Density-matrix bounds for singlet SnF⁻ as its bond stretches, (10e, 7o)

The bond length is set to r = 1.7, 2.03, 2.4, 2.9, 3.5, 4.1 and 5.1 Å. At each point H is the Coulomb Hamiltonian of 10 electrons in the 7 natural orbitals of a ¹A₁ CASSCF/def2-SVP (core potential on Sn) solution, with 11 inner orbitals (6 a₁, 1 a₂, 2 b₁, 2 b₂) kept full. This finite model is defined by its integrals in double precision, and its lower bounds say nothing about the continuum.

Orbitals at 2.03 Å (C2v labels; main atomic weights; outer means beyond the valence shells):
1 (a₁): Sn 5sσ
2 (b₂), 3 (b₁): F 2pπ
4 (a₁): σ; F 2p 80%, Sn 5p 13%
5 (b₂), 6 (b₁): Sn 5pπ
7 (a₁): partly outer σ

E(r) is H's lowest singlet eigenvalue, in millihartree (mEh) from −312.690 hartree. The correlation energy will mean its depth below the restricted Hartree–Fock solution of H that is reached from Φ, the closed-shell determinant of these orbitals with most weight in that state. How do the lower bounds hold up along this path, and do MP2 or coupled cluster fall below them?

Energy bounds are rounded outwards (lower ones down, upper ones up), and MP2, CCSD and CCSD(T) energies towards E. The bounds' gaps, and the percentages that follow, come from the printed numbers, and are rounded up where marked ≤.

⟨H⟩ is linear in the one- and two-electron density matrices (the moments), so its minimum under conditions that every state obeys is a lower bound, here certified in interval arithmetic. The minimizing moments are called the optimum. With annihilators a, occupations n = a†a and their total N, ⟨B†B⟩ ≥ 0 for any linear combination B of monomials aa (D), a†a† (Q) or a†a (G). For aaa (T1) or a†aa (T2), the three-electron terms cancel in ⟨B†B + BB†⟩ ≥ 0. The moments are spin-invariant, and obey the sum rules ⟨X(N − 10)⟩ = ⟨XS_z⟩ = 0 for X = 1 or a†a.

Full CI gives the trial state Ψ (¹A₁), which is numerically exact, so the gaps below are the lower bounds' own slack.
r | natural occupations | weight of Φ | correlation energy | E ≤
1.7 Å | 2.00 2.00 2.00 1.99 1.10 0.91 0.01 | 0.54 | 36.5 | 19.533
2.03 Å | 2.00 2.00 2.00 1.98 1.08 0.92 0.02 | 0.53 | 40.2 | −40.802
2.4 Å | 2.00 2.00 2.00 1.97 1.08 0.92 0.03 | 0.53 | 42.6 | −20.505
2.9 Å | 2.00 2.00 2.00 1.96 1.10 0.90 0.04 | 0.54 | 42.9 | 20.024
3.5 Å | 2.00 2.00 2.00 1.98 1.09 0.91 0.02 | 0.54 | 38.2 | 54.848
4.1 Å | 2.00 2.00 2.00 1.99 1.08 0.92 0.01 | 0.54 | 33.4 | 75.652
5.1 Å | 2.00 2.00 2.00 1.99 1.08 0.92 0.01 | 0.54 | 31.3 | 90.640

Lower bounds, with each gap as a share of the correlation energy:
r | DQ | DQG | DQG+T1 | DQG+T1+T2
1.7 Å | −20.3 (109%) | 18.852 (1.9%) | 19.008 (1.4%) | 19.499 (0.093%)
2.03 Å | −95.3 (136%) | −41.673 (2.2%) | −41.449 (1.6%) | −40.842 (0.10%)
2.4 Å | −88.0 (158%) | −21.447 (2.2%) | −21.169 (1.6%) | −20.537 (0.075%)
2.9 Å | −58.9 (184%) | 19.316 (1.7%) | 19.559 (1.1%) | 20.005 (0.044%)
3.5 Å | −33.0 (230%) | 54.628 (0.58%) | 54.717 (0.34%) | 54.839 (0.024%)
4.1 Å | −11.3 (260%) | 75.549 (0.31%) | 75.613 (0.12%) | 75.650 (≤ 0.0060%)
5.1 Å | −2.3 (297%) | 90.280 (1.2%) | 90.583 (0.18%) | 90.639 (≤ 0.0032%)
mean seconds | 0.07 | 0.2 | 0.3 | 1.3

Next is the DQG optimum, uncertified. An eigenvalue is the least value of a condition's mean square over B with coefficients of norm 1 (– if above −10⁻⁵). At every point another singlet is so close that the optimum may resemble a mixture of states.
r | DQG gap | largest difference from Ψ's occupations | T1 eigenvalue | T2 eigenvalue | gap closed by T1
1.7 Å | 0.681 | 0.028 | −0.00045 | −0.00079 | 23%
2.03 Å | 0.871 | 0.050 | −0.00073 | −0.0012 | 26%
2.4 Å | 0.942 | 0.071 | −0.0011 | −0.0017 | 30%
2.9 Å | 0.708 | 0.048 | −0.0011 | −0.0017 | 34%
3.5 Å | 0.220 | 0.010 | −0.00080 | −0.0014 | 40%
4.1 Å | 0.103 | 0.0019 | −0.00058 | −0.00088 | 62%
5.1 Å | 0.360 | 0.013 | −0.0023 | −0.0024 | 84%

At 2.03 Å, Ψ has the leading weights |2222200⟩ 0.533, |2222020⟩ 0.453, |2220202⟩ 0.0047 (digits are occupations of that point's natural orbitals, in order). The DQG optimum violates T2, for example on orbitals 4 [σ] and 7 [partly outer σ]. For B = a†₇↓a₇↑a₄↑ (braces are anticommutators), {B†, B} = n₄↑n₇↑(1−n₇↓) + (1−n₄↑)(1−n₇↑)n₇↓ = n₇↓ + n₄↑n₇↑ − n₄↑n₇↓ − n₇↑n₇↓ has the mean 0.0001 in Ψ, but −0.0002 in that optimum. Alone, this inequality gives E ≥ −41.629, closing 5.1% of the gap.

That optimum also violates T1, for example on orbitals 1 [Sn 5sσ], 4 [σ] and 7 [partly outer σ]. Take B₁ = a₇↑a₁↓a₁↑ and B₂ = a₇↑a₄↓a₄↑.
rounded mean of | Ψ | DQG
{B₁†, B₁} = n₁↑n₁↓n₇↑ + (1−n₁↑)(1−n₁↓)(1−n₇↑) = 1 − n₁↑ − n₁↓ − n₇↑ + n₁↑n₁↓ + n₁↑n₇↑ + n₁↓n₇↑ | 0.01092 | 0.01045
{B₂†, B₂} = n₄↑n₄↓n₇↑ + (1−n₄↑)(1−n₄↓)(1−n₇↑) | 0.00045 | 0.00024
{B₁†, B₂} = [n₇↑ + (1−n₇↑)]a†₁↑a†₁↓a₄↓a₄↑ = a†₁↑a†₁↓a₄↓a₄↑ | 0.00118 | 0.00233
In the last column the cross term's size exceeds the Cauchy–Schwarz limit √(0.01045×0.00024) = 0.00158. For B = B₁ − 4B₂, ⟨B†B + BB†⟩ = 0.01045 + 16×0.00024 − 8×0.00233 = −0.00435, against 0.00868 in Ψ. Alone, this 2×2 block gives E ≥ −41.652, closing 2.4% of the gap.

At 2.4 Å, where the DQG gap is largest in mEh, Ψ has the leading weights |2222200⟩ 0.529, |2222020⟩ 0.453, |2220202⟩ 0.0070. The DQG optimum violates T1, for example on orbitals 1 [Sn 5sσ], 4 [σ] and 7 [σ*]. Take B₁ = a₇↑a₁↓a₁↑ and B₂ = a₇↑a₄↓a₄↑.
rounded mean of | Ψ | DQG
{B₁†, B₁} = n₁↑n₁↓n₇↑ + (1−n₁↑)(1−n₁↓)(1−n₇↑) = 1 − n₁↑ − n₁↓ − n₇↑ + n₁↑n₁↓ + n₁↑n₇↑ + n₁↓n₇↑ | 0.01552 | 0.01499
{B₂†, B₂} = n₄↑n₄↓n₇↑ + (1−n₄↑)(1−n₄↓)(1−n₇↑) | 0.00054 | 0.00022
{B₁†, B₂} = [n₇↑ + (1−n₇↑)]a†₁↑a†₁↓a₄↓a₄↑ = a†₁↑a†₁↓a₄↓a₄↑ | 0.00175 | 0.00334
In the last column the cross term's size exceeds the Cauchy–Schwarz limit √(0.01499×0.00022) = 0.00182. For B = B₁ − 3B₂, ⟨B†B + BB†⟩ = 0.01499 + 9×0.00022 − 6×0.00334 = −0.00307, against 0.00988 in Ψ. Alone, this 2×2 block gives E ≥ −21.411, closing 3.8% of the gap.

That optimum also violates T2, for example on orbitals 4 [σ], 6 [Sn 5pπ] and 7 [σ*]. Take B₁ = a†₇↓a₇↑a₆↓ and B₂ = a†₆↑a₇↑a₄↑.
rounded mean of | Ψ | DQG
{B₁†, B₁} = n₆↓n₇↑(1−n₇↓) + (1−n₆↓)(1−n₇↑)n₇↓ = n₇↓ + n₆↓n₇↑ − n₆↓n₇↓ − n₇↑n₇↓ | 0.00206 | 0.00162
{B₂†, B₂} = n₄↑(1−n₆↑)n₇↑ + (1−n₄↑)n₆↑(1−n₇↑) | 0.00029 | 0.00004
{B₁†, B₂} = [n₇↑ + (1−n₇↑)]a†₆↑a†₆↓a₇↓a₄↑ = a†₆↑a†₆↓a₇↓a₄↑ | −0.00002 | 0.00122
In the last column the cross term's size exceeds the Cauchy–Schwarz limit √(0.00162×0.00004) = 0.00025. For B = B₁ − B₂, ⟨B†B + BB†⟩ = 0.00162 + 0.00004 − 2×0.00122 = −0.00078, against 0.00239 in Ψ. Alone, this 2×2 block gains next to nothing.

At 5.1 Å, Ψ has the leading weights |2222200⟩ 0.539, |2222020⟩ 0.457, |2220202⟩ 0.0022. The DQG optimum violates T2, for example on orbitals 2 [F 2pπ] and 5, 6 [Sn 5pπ]. For B = a†₂↓a₆↑a₅↑, {B†, B} = (1−n₂↓)n₅↑n₆↑ + n₂↓(1−n₅↑)(1−n₆↑) = n₂↓ − n₂↓n₅↑ − n₂↓n₆↑ + n₅↑n₆↑ has the rounded mean 0.0000 in Ψ, but −0.0017 in that optimum. Alone, this inequality gains next to nothing.

MP2, CCSD (iterated from the CISD amplitudes) and CCSD(T) are floating-point values for the same H, on the restricted Hartree–Fock solution that Φ relaxes to. A ? means that the printed bounds do not decide. Unmarked values lie above E.
r | HOMO–LUMO gap (hartree) | MP2 | CCSD | CCSD(T)
1.7 Å | 0.20 | 36.2 | 21.7 | 19.547
2.03 Å | 0.20 | −22.4 | −38.5 | −40.625
2.4 Å | 0.20 | −0.7 | −18.5 | −20.27
2.9 Å | 0.21 | 40.3 | 21.14 | 20.188
3.5 Å | 0.21 | 74.3 | 55.10 | 54.872
4.1 Å | 0.21 | 94.0 | 75.689 | 75.651 ?
5.1 Å | 0.21 | 108.4 | 90.640 ? | 90.639 ?
None of the values shown falls below a lower bound.

One point's lower bound and another's upper bound enclose E(5.1 Å) − E(2.03 Å), which the trial energies put at 131.442.
conditions | at least | at most | width over that
DQG | 90.280 − (−40.802) = 131.082 | 90.640 − (−41.673) = 132.313 | 0.94%
DQG+T1 | 90.583 − (−40.802) = 131.385 | 90.640 − (−41.449) = 132.089 | 0.54%
DQG+T1+T2 | 90.639 − (−40.802) = 131.441 | 90.640 − (−40.842) = 131.482 | 0.031%
DQG proves that 2.03 Å is the lowest of these points in this orbital space, whereas DQ cannot rule out 2.4 Å or 2.9 Å.